Building Bazley's bound for ¹Σ⁺ and ³Σ⁺ in two electrons on charges 1 and 3/4 at R = 1 bohr

Two electrons move in the continuum around fixed point charges: X(1) and X(2) are a distance R apart, where R = 1. In atomic units Ĥ = h₁ + h₂ + 1/r₁₂, with h = −∇²/2 − 1/r_X(1) − (3/4)/r_X(2). Energies omit the Coulomb energy among the centres, (3/4)/1 = 0.75. The point group is C∞v, of whose rotations about the z axis only multiples of 45° are used to sort the states. In each of the sectors ¹Σ⁺ (totally symmetric) and ³Σ⁺, the levels are E₀ ≤ E₁ ≤ …, with each multiplet counted once. Which configurations carry the lower bound on E₀?

Bounds are rounded outwards (lower ones down, upper ones up), and M's diagonal is rounded up with a margin. Gaps and percentages come from the printed numbers.

The states of h below −0.08 are counted by the eigenvalues above 1 of its Birman–Schwinger kernel. Expanding that in 1300 Sturmians, with a bound on the rest, shows that eigenvalue number 31 is at most 0.894, so there are only 30: 10×σ + 6×π + 3×δ + φ. Gaussian orbitals |i⟩ approximate those, and 5×σ + 3×π + δ more, marked °, allow for correlation. Bounds on their residuals prove h ≥ Σ eᵢ|i⟩⟨i| − 0.08(1 − P), where P projects on all 43. These are the main ones used below, with their radius about the centre of charge, their mean inverse distance from each kind of centre (which shows where they sit) and their e:

orbital | √⟨r²⟩ | ⟨1/r_X(1)⟩ | ⟨1/r_X(2)⟩ | e
1σ | 1.27 | 1.19 | 1.07 | −1.1676
2σ | 2.84 | 0.51 | 0.53 | −0.4206
1π | 3.27 | 0.41 | 0.40 | −0.3673
3σ | 4.25 | 0.36 | 0.34 | −0.3326
4σ | 7.2 | 0.21 | 0.22 | −0.1805
5σ | 6.3 | 0.20 | 0.20 | −0.1719
6σ | 9.0 | 0.17 | 0.16 | −0.1548
7σ | 13 | 0.12 | 0.12 | −0.1000
10σ | 16 | 0.10 | 0.10 | −0.0892
12σ° | 8.3 | 0.30 | 0.28 | −0.0129
9π° | 2.3 | 0.93 | 0.84 | 0.6072
14σ° | 2.1 | 0.93 | 1.63 | 0.7094
15σ° | 2.0 | 2.03 | 0.93 | 0.8342

Without repulsion a configuration has its bare energy, the sum of its e. A state with an electron outside P is only known to lie above −1.1676 − 0.08 = −1.2476, a ceiling on every bound from these orbitals. Bazley's projection restores part of the repulsion: by Cauchy–Schwarz, 1/r₁₂ is at least the operator that is (Q r₁₂ Q)⁻¹ on a set Q of configurations and 0 elsewhere, so that replacement lowers every level. A bound is set either by an eigenvalue of the matrix inside Q or by something left outside. Q starts from the lowest configuration. Each later step adds the lowest one outside if that holds the bound down, and otherwise the one that gains most at that step. The first few give a certificate: with their bare energies D on a diagonal and a rounded matrix M ≥ Q r₁₂ Q, completing squares in D + M⁻¹ − x leaves as many negative ones as there are eigenvalues below x. That is done with the exact M⁻¹ and shown rounded, without terms under 0.0005, and rounding M and x can leave it a little below the table's row for the same configurations. The conclusions use each table's last row, and not these short certificates.

¹Σ⁺ has 15·16/2 (σ⊗σ) + 9·10/2 (π⊗π) + 4·5/2 (δ⊗δ) + 1·2/2 (φ⊗φ) = 176 configurations. From above, 256 correlated Gaussians give −1.6286, which leaves 0.7066 to recover from bare (1σ)².

added to Q | its bare energy | bound set by | E₀ ≥ | recovered
(1σ)² | −1.1676 − 1.1676 = −2.3352 | Q's matrix | −1.7193 | 87.2%
1σ 3σ | −1.1676 − 0.3326 = −1.5002 | Q's matrix | −1.7103 | 88.4%
1σ 15σ° | −1.1676 + 0.8342 = −0.3334 | Q's matrix | −1.7036 | 89.4%
1σ 14σ° | −1.1676 + 0.7094 = −0.4582 | Q's matrix | −1.6989 | 90.1%
1σ 12σ° | −1.1676 − 0.0129 = −1.1805 | Q's matrix | −1.6943 | 90.7%
1σ 6σ | −1.1676 − 0.1548 = −1.3224 | Q's matrix | −1.6902 | 91.3%
1σ 10σ | −1.1676 − 0.0892 = −1.2568 | Q's matrix | −1.6866 | 91.8%
all 176 |  | Q's matrix | −1.6483 | 97.2%

For the first three, with x = −1.705:

rows of M | rows of M⁻¹, to four decimals | diagonal of D + M⁻¹ − x
1.624  −0.453  −0.199 | 0.6471  0.0764  0.0816 | 0.0169
−0.453  4.085  −0.232 | 0.0764  0.2556  0.0415 | 0.4604
−0.199  −0.232  1.796 | 0.0816  0.0415  0.5712 | 1.9428

The quadratic form is about 1.943(v₃ + 0.042v₁ + 0.021v₂)² + 0.460(v₂ + 0.162v₁)² + 0.0013v₁². Outside Q nothing is below 1σ 2σ at −1.5882, so E₀ ≥ −1.705, against the table's −1.7036.

³Σ⁺ has 15·14/2 (σ⊗σ) + 9·8/2 (π⊗π) + 4·3/2 (δ⊗δ) = 147 configurations. From above, 256 correlated Gaussians give −1.2627, which leaves 0.3255 to recover from bare 1σ 2σ.

added to Q | its bare energy | bound set by | E₀ ≥ | recovered
1σ 2σ | −1.1676 − 0.4206 = −1.5882 | 1σ 3σ | −1.5002 | 27.0%
1σ 3σ | −1.1676 − 0.3326 = −1.5002 | 1σ 4σ | −1.3481 | 73.8%
1σ 4σ | −1.1676 − 0.1805 = −1.3481 | 1σ 5σ | −1.3395 | 76.4%
1σ 5σ | −1.1676 − 0.1719 = −1.3395 | 1σ 6σ | −1.3224 | 81.7%
1σ 6σ | −1.1676 − 0.1548 = −1.3224 | Q's matrix | −1.2709 | 97.5%
2σ 3σ | −0.4206 − 0.3326 = −0.7532 | Q's matrix | −1.2695 | 97.9%
1σ 15σ° | −1.1676 + 0.8342 = −0.3334 | Q's matrix | −1.2689 | 98.1%
1π 9π° | −0.3673 + 0.6072 = 0.2399 | Q's matrix | −1.2685 | 98.2%
all 147 |  | Q's matrix | −1.2637 | 99.7%

For the first five, with x = −1.273:

rows of M | rows of M⁻¹, to four decimals | diagonal of D + M⁻¹ − x
3.04  −0.04  −0.80  0.03  −0.01 | 0.3394  0.0033  0.0395  −0.0014  0.0011 | 0.0242
−0.04  4.17  0.03  −0.01  −1.14 | 0.0033  0.2489  −0.0005  0.0004  0.0330 | 0.0217
−0.80  0.03  6.87  −0.04  −0.05 | 0.0395  −0.0005  0.1502  0.0008  0.0009 | 0.0751
0.03  −0.01  −0.04  6.05  −0.01 | −0.0014  0.0004  0.0008  0.1653  0.0003 | 0.0988
−0.01  −1.14  −0.05  −0.01  8.59 | 0.0011  0.0330  0.0009  0.0003  0.1208 | 0.0714

The quadratic form is about 0.0988(v₄ − 0.014v₁ + 0.005v₂ + 0.008v₃ + 0.003v₅)² + 0.0751(v₃ + 0.526v₁ − 0.006v₂ + 0.011v₅)² + 0.0714(v₅ + 0.009v₁ + 0.463v₂)² + 0.0064(v₂ + 0.506v₁)² + 0.0017v₁². Outside Q nothing is below 1σ 7σ at −1.2676, so E₀ ≥ −1.273, against the table's −1.2709. Ignoring everything outside Q, 1σ 2σ alone, with its own ⟨r₁₂⟩, would give the false −1.5882 + 1/3.025 ≈ −1.258.

Taking out of the full Q every configuration with an orbital of one symmetry lowers the bounds by:

orbitals | ¹Σ⁺ | ³Σ⁺
σ | 0.6869 (to bare (1σ)²) | 0.3245 (to bare 1σ 2σ)
π | 0.0194 | 0.0022
δ | 0.0004 | under 0.0001
φ | under 0.0001 | unused

The full bounds took 13 s. In the vector that attains each (uncertified), the slack comes from the projected repulsion and from replacing h by e. Those two parts reach from the unrounded bound up to that vector's own true energy, and so need not add up to the gap to the Gaussians' upper bound. That gap is also given relative to the ionization energy (the ion's ground energy, from a separate trial function, less this level's upper bound: −1.167 + 1.628 = 0.461 for ¹Σ⁺, −1.167 + 1.262 = 0.095 for ³Σ⁺).

sector | leading weights | true − projected repulsion | ⟨h₁ + h₂⟩ − bare | gap
¹Σ⁺ | (1σ)² 0.918, 1σ 3σ 0.056, 1σ 12σ° 0.0052 | 0.6242 − 0.6017 = 0.0225 | 0.0019 | 0.0197 (4.3%)
³Σ⁺ | 1σ 3σ 0.588, 1σ 6σ 0.189, 1σ 2σ 0.147 | 0.2028 − 0.2023 = 0.0005 | 0.0010 | 0.0010 (1.1%)